Ground state of 6 particles with the Yukawa repulsion exp(−3r)/r in a 2D harmonic trap

6 identical classical particles move in 2 dimensions, each with the energy U = ρ²/2 at distance ρ from the centre. Each of the 15 pairs adds v = exp(−3r)/r, with r the straight-line distance. Enclose the lowest energy E₀ over all configurations.

Bounds, including the cost of any other n, are rounded outwards (lower ones down, upper ones up). Gaps come from the printed bounds.

The tangent in r² at r = 1.04 gives v ≥ 0.12992 − 0.080867r² (rounded outwards). As Σ_pairs r² ≤ 6 Σρ², each particle is left with U − 0.485202ρ² ≥ 0, and E₀ ≥ 1.948. A regular 6-gon at ρ = 0.75 has the distances 0.75, 1.299, 1.5. Unrounded, they give v = 0.1405, 0.01563, 0.007406, with U = 0.28125, so E₀ ≤ 2.647.

The best of 600 numerical descents (5 mirror lines), with its particles grouped by ρ, and with distances and energies from the unrounded positions:
particles | ρ | azimuths φ (°) | nearest r | ΣU | Σv within
1 | 0 | – | 0.806 | 0 | 0
5 | 0.806 | 0 72 144 216 288 | 0.806 | 1.625384 | 0.339795
Pairs between rows add 0.551976. The total, verified and rounded up, gives E₀ ≤ 2.51716.

Let K(x, x′) = Σ_m K_m(ρ, ρ′) cos m(φ − φ′). If each K_m is a positive semidefinite form in a few functions of ρ, then Σ_ij K, with i = j included, is a sum of squares. Subtracting it and sharing the one-body terms among the pairs gives E₀ ≥ 15 min [v − 2K(x, x′) + W(x) + W(x′)] with W = [U − K(x, x)]/5. With functions adapted to the trial configuration above, a semidefinite program picks K at sampled positions, and the minimum is then bounded rigorously on small cells, and far out by the growth of U. Its dual, the relaxed optimum, is a pair distribution that no configuration need have. The table gives its (uncertified) particle count and mean ρ in zones cut midway between the rows above. Gaps are relative to 6a|v′(a)| = 2.27, with a = 0.806 the median nearest distance.
functions for m = 0, 1, … | relaxed optimum | lower bound | gap | seconds
2 1 1 | 0.71 at 0.03, 5.29 at 0.7 | 2.157 | 16% | 5.6
3 1 1 1 | 0.46 at 0.3, 5.54 at 0.67 | 2.189 | 14% | 6.9
4 2 2 2 1 1 | 1 at ≈0, 5 at 0.81 | 2.51696 | 0.0088% | 7.0

A harmonic costs nothing on a thin ring where its own sum vanishes. On the trial's largest row, the unrounded angles give Σ_ij cos m(φ − φ′) = 0, 0, 0, 0, 25 for m = 1 to 5. Most of the best kernel's gap of 0.00020 is lost in passing from sampled positions to whole cells.

The number n of particles with ρ < 0.375 is 1 in the trial and 1 in the best kernel's relaxed optimum. Once n is fixed, pairs with two, one or no particles there can have separate minima. For n = 1 a new kernel gives 5 × 0.17117662 + 10 × 0.1661133 ≥ 2.51701. One more kernel is made for n = 0 and one for n = 2 to 6 together (20 s in all), and each n takes the best bound from any kernel, the earlier ones included:
n | E, at least
0 | 2.53878
1 | 2.51701
2 | 2.57335
3 | 2.67329
4 to 6 | 2.75649
Every ground state thus has n = 1, and any other n costs at least 0.021 more. In all, 2.51701 ≤ E₀ ≤ 2.51716, a gap of 0.0066% against the tangent's 25%.